Spin conditions in density-matrix bounds: HGeAl with Ge–H at 2 Å, (4e, 4o)

The model geometry is Cs, with these bond lengths in Å: Al–Ge 2.30; Ge–H 1.69. Angle: H–Ge–Al 55°. From there Ge–H is set to 2 Å, the pieces moving rigidly. H is the Coulomb Hamiltonian of 4 electrons in the 4 natural orbitals of a CASSCF/cc-pVDZ solution, averaged equally over ³A″ and ¹A″, with 21 inner orbitals (16 a′, 5 a″) kept full. This finite model is defined by its integrals in double precision, and its lower bounds say nothing about the continuum.

Orbitals (Cs labels; main atomic weights):
1 (a′): σ(Ge–H); H 1s 52%, Ge 4p 27%
2 (a″): π(Al–Ge); Ge 4p 75%, Al 3p 23%
3 (a′): σ(Al–Ge); Al 3p 49%, Ge 4p 30%
4 (a′): σ*(Ge–H); H 1s 44%, Ge 4p 39%

The determinant Φ with occupations |2110⟩ and unpaired spins up lies at −2317.7620 hartree. E is H's lowest triplet eigenvalue, in millihartree (mEh) from there, and −E will be called the correlation energy. How much does each way of imposing the spin tighten the lower bound, and can the bounds order the triplet and the singlet of this H?

Energy bounds are rounded outwards (lower ones down, upper ones up). The gaps and percentages that follow come from the printed numbers, and are rounded up where marked ≤.

⟨H⟩ is linear in the one- and two-electron density matrices (the moments), so its minimum under conditions that every state obeys is a lower bound, here certified in interval arithmetic. The minimizing moments are called the optimum. With annihilators a, occupations n = a†a and their total N, ⟨B†B⟩ ≥ 0 for any linear combination B of monomials aa (D), a†a† (Q) or a†a (G). For aaa (T1) or a†aa (T2), the three-electron terms cancel in ⟨B†B + BB†⟩ ≥ 0. T2′ is ⟨B†B + CC†⟩ ≥ 0, where C is of type a†aa and B adds single annihilators to it.

Full CI (9 ³A″ functions) gives a state Ψ with the leading weights |2110⟩ 0.9768, |0112⟩ 0.0215, |1111⟩ 0.0017 and occupations 1.955, 1.000, 1.000, 0.045. Ψ proves E ≤ −19.311 and is numerically exact, so a lower bound's gap to that is its own slack. The lowest singlet (¹A″, led by |2110⟩ 0.978, |0112⟩ 0.021) is at most −2.041 and the lowest quintet (⁵A″, led by |1111⟩ 1.00) is at most 261.9.

With only ⟨X(N − 4)⟩ = 0, for X = 1 or a†a, every spin is admitted. ⟨X(S_z − 1)⟩ = 0 admits every S ≥ 1. ⟨S²⟩ = 2 on spin-averaged moments admits mixtures, such as 2/3 singlet and 1/3 quintet (2/3×0 + 1/3×6 = 2). Those trial states give 2/3×(−2.041) + 1/3×261.9 ≈ 85.9, which is above E, so this mixture does no harm. One can also fix ⟨S²⟩ together with any S_z of the triplet. In the top component, S_z = 1, which is Ψ's and has 3 ↑ and 1 ↓ electrons, ⟨S₋S₊⟩ = 2 − 1×2 = 0, so ⟨XS₊⟩ = 0 as well.

Lower bounds on E, with gaps over the correlation energy:
imposed | moments | DQG | DQG+T1 | DQG+T1+T2′ | seconds | ⟨S²⟩ at DQG
no spin | 53 | −19.937 (3.2%) | −19.357 (0.24%) | −19.312 (≤ 0.0052%) | 0.03/0.05/0.1 | 2.09
S², averaged | 53 | −19.609 (1.5%) | −19.314 (0.016%) | −19.312 (≤ 0.0052%) | 0.03/0.04/0.09 | 2.00
S_z = 1 alone | 114 | −19.312 (≤ 0.0052%) | −19.312 (≤ 0.0052%) | −19.312 (≤ 0.0052%) | 0.04/0.06/0.2 | 2.00
S², S_z = 0 | 114 | −19.484 (0.90%) | −19.312 (≤ 0.0052%) | −19.312 (≤ 0.0052%) | 0.06/0.07/0.2 | 2.00
S², S_z = 1, S₊ | 114 | −19.312 (≤ 0.0052%) | −19.312 (≤ 0.0052%) | −19.312 (≤ 0.0052%) | 0.04/0.06/0.1 | 2.00

The top component closes 99.7% of the averaged DQG gap. In a true triplet, the projection theorem gives that component's n↑, n↓ = n/2 ± 1/2 ⟨s·S⟩ for an orbital with occupation n and spin s. At the DQG optima (uncertified):
orbital | n↑, n↓ in Ψ | top component | averaged n | averaged ⟨s·S⟩ | implied n↑, n↓
1 | 0.978, 0.977 | 0.978, 0.977 | 1.954 | −0.007 | 0.974, 0.981
2 | 0.999, 0.001 | 0.999, 0.001 | 1.000 | 1.017 | 1.009, −0.009
3 | 1.000, 0.000 | 1.000, 0.000 | 1.000 | 0.982 | 0.991, 0.009
4 | 0.023, 0.022 | 0.023, 0.022 | 0.046 | 0.008 | 0.027, 0.019
No triplet has n₂↑ = 1.009 or n₂↓ = −0.009.

With averaged moments, the DQG optimum violates T1, for example on orbitals 1 [σ(Ge–H)], 3 [σ(Al–Ge)] and 4 [σ*(Ge–H)]. For B = a₄↑a₃↑a₁↑ (braces are anticommutators), {B†, B} = n₁↑n₃↑n₄↑ + (1−n₁↑)(1−n₃↑)(1−n₄↑) = 1 − n₁↑ − n₃↑ − n₄↑ + n₁↑n₃↑ + n₁↑n₄↑ + n₃↑n₄↑ has the rounded mean 0.000 in the averaged Ψ, but −0.006 in that optimum.

With averaged moments, the DQG optimum violates T2, for example on orbitals 1 [σ(Ge–H)] and 3 [σ(Al–Ge)]. For B = a†₁↓a₃↑a₁↑, {B†, B} = n₁↑(1−n₁↓)n₃↑ + (1−n₁↑)n₁↓(1−n₃↑) = n₁↓ − n₁↑n₁↓ + n₁↑n₃↑ − n₁↓n₃↑ has the mean 0.001 in the averaged Ψ, but −0.010 in that optimum.

The singlet is bounded with averaged moments and ⟨S²⟩ = 0. With the top component's bounds and the two trial energies, that encloses its height above the triplet.
conditions | singlet ≥ | at least | at most
DQG | −2.141 | −2.141 − (−19.311) = 17.170 | −2.041 − (−19.312) = 17.271
DQG+T1 | −2.042 | −2.042 − (−19.311) = 17.269 | −2.041 − (−19.312) = 17.271
DQG+T1+T2′ | −2.042 | −2.042 − (−19.311) = 17.269 | −2.041 − (−19.312) = 17.271
DQG proves that the triplet is the lower of the two in these orbitals, and the last rung pins the splitting to a width of 0.002, or 0.012% of the trial energies' difference.